Twelve impenetrable particles of unequal masses

Point particles of masses 2, 4, 3, 2, 2, 4, 3, 3, 4, 2, 3 and 4 keep that order in a hard box of length 1. H = −Σ(1/mᵢ)∂ᵢ², and ψ vanishes at every contact, so this is a billiard in a 12-simplex. Bound its ground energy E, in units of π².

Bounds are rounded outwards (lower ones down, upper ones up). Percentages come from the printed bounds.

Equal masses m are free fermions with E = 650/m, and adding mass lowers E, so 325/2 ≤ E ≤ 325.

Let s₀, …, s₁₂ be the gaps. Their product φ is positive, and its local energy Hφ/φ, whose minimum is a lower bound (Barta), is 1/(s₀s₁) + 1/(2s₁s₂) + 2/(3s₂s₃) + 1/(s₃s₄) + 1/(s₄s₅) + 1/(2s₅s₆) + 2/(3s₆s₇) + 2/(3s₇s₈) + 1/(2s₈s₉) + 1/(s₉s₁₀) + 2/(3s₁₀s₁₁) + 1/(2s₁₁s₁₂). Apply AM–GM with the weights (8, 4, 5, 6, 6, 4, 5, 5, 4, 7, 4, 6)/64. The resulting monomial is least at s = (8, 12, 9, 11, 12, 10, 9, 10, 9, 11, 11, 10, 6)/128, so π²E ≥ 8×64³/(6⁶·8⁸·9²⁷·10³⁰·11³³·12⁴⁰·14⁷·15¹⁵·16²⁰·24⁶)^(1/64), or E ≥ 141.9.

Dropping the kinetic energy of every (k + 1)-th particle turns it into a wall that may stand anywhere. A block between walls costs e/length², and by Hölder the blocks together cost at least (Σ∛e)³. Unequal blocks are triangles and tetrahedra, certified by finite elements. Their e and all cube roots are rounded down.

k | frozen particles | blocks' masses and e | cost
1 | 1, 3, 5, 7, 9, 11 | (4) 1/4; (2) 1/2; (4) 1/4; (3) 1/3; (2) 1/2; (4) 1/4 | (0.629 + 0.793 + 0.629 + 0.693 + 0.793 + 0.629)³ ≥ 72.30
1 | 2, 4, 6, 8, 10, 12 | (2) 1/2; (3) 1/3; (2) 1/2; (3) 1/3; (4) 1/4; (3) 1/3 | (0.793 + 0.693 + 0.793 + 0.693 + 0.629 + 0.693)³ ≥ 79.17
2 | 1, 4, 7, 10 | (4, 3) 1.450; (2, 4) 1.821; (3, 4) 1.450; (3, 4) 1.450 | (1.131 + 1.221 + 1.131 + 1.131)³ ≥ 98.22
2 | 2, 5, 8, 11 | (2) 1/2; (3, 2) 2.062; (4, 3) 1.450; (4, 2) 1.821; (4) 1/4 | (0.793 + 1.272 + 1.131 + 1.221 + 0.629)³ ≥ 128.4
2 | 3, 6, 9, 12 | (2, 4) 1.821; (2, 2) 5/2; (3, 3) 5/3; (2, 3) 2.062 | (1.221 + 1.357 + 1.185 + 1.272)³ ≥ 127.6
3 | 1, 5, 9 | (4, 3, 2) 4.953; (4, 3, 3) 4.237; (2, 3, 4) 4.953 | (1.704 + 1.618 + 1.704)³ ≥ 126.9
3 | 2, 6, 10 | (2) 1/2; (3, 2, 2) 6.125; (3, 3, 4) 4.237; (3, 4) 1.450 | (0.793 + 1.829 + 1.618 + 1.131)³ ≥ 154.9
3 | 3, 7, 11 | (2, 4) 1.821; (2, 2, 4) 5.629; (3, 4, 2) 5.043; (4) 1/4 | (1.221 + 1.778 + 1.714 + 0.629)³ ≥ 152.4
3 | 4, 8, 12 | (2, 4, 3) 5.043; (2, 4, 3) 5.043; (4, 2, 3) 4.873 | (1.714 + 1.714 + 1.695)³ ≥ 134.4

Each particle moves in k of its k + 1 rows, so E ≥ 72.30 + 79.17 ≥ 151.4, E ≥ (98.22 + 128.4 + 127.6)/2 ≥ 177.1 and E ≥ (126.9 + 154.9 + 152.4 + 134.4)/3 ≥ 189.5. From above, try Πsᵃ, with a power a for each gap.

gap | adjacent Σ1/m | a | Σ(1/m)/(2a − 1) | mean s
s₀ | 1/2 | 5/4 | 1/3 | 3.5/51 = 0.069
s₁ | 1/2 + 1/4 = 3/4 | 3/2 | 3/8 | 4/51 = 0.078
s₂ | 1/4 + 1/3 = 7/12 | 3/2 | 7/24 | 4/51 = 0.078
s₃ | 1/3 + 1/2 = 5/6 | 3/2 | 5/12 | 4/51 = 0.078
s₄ | 1/2 + 1/2 = 1 | 7/4 | 2/5 | 4.5/51 = 0.088
s₅ | 1/2 + 1/4 = 3/4 | 3/2 | 3/8 | 4/51 = 0.078
s₆ | 1/4 + 1/3 = 7/12 | 3/2 | 7/24 | 4/51 = 0.078
s₇ | 1/3 + 1/3 = 2/3 | 3/2 | 1/3 | 4/51 = 0.078
s₈ | 1/3 + 1/4 = 7/12 | 3/2 | 7/24 | 4/51 = 0.078
s₉ | 1/4 + 1/2 = 3/4 | 3/2 | 3/8 | 4/51 = 0.078
s₁₀ | 1/2 + 1/3 = 5/6 | 3/2 | 5/12 | 4/51 = 0.078
s₁₁ | 1/3 + 1/4 = 7/12 | 3/2 | 7/24 | 4/51 = 0.078
s₁₂ | 1/4 | 1 | 1/4 | 3/51 = 0.059

With Σ(2a + 1) = 51 and the fourth column's sum, Dirichlet's integral gives π²E ≤ 50×49×(533/120)/4. A polynomial factor improves on it:

degree | terms | E ≤ | excess over 189.5 | time
0 | 1 | 275.7 | 45% | 9 ms
1 | 13 | 273.8 | 44% | 10 ms
2 | 91 | 253.6 | 34% | 30 ms
3 | 455 | 248.7 | 31% | 0.5 s

So 189.5 ≤ E ≤ 248.7, where the lower bound is that of k = 3. The last trial state has the mean gaps (0.069, 0.080, 0.075, 0.084, 0.090, 0.081, 0.075, 0.077, 0.075, 0.080, 0.083, 0.074, 0.057).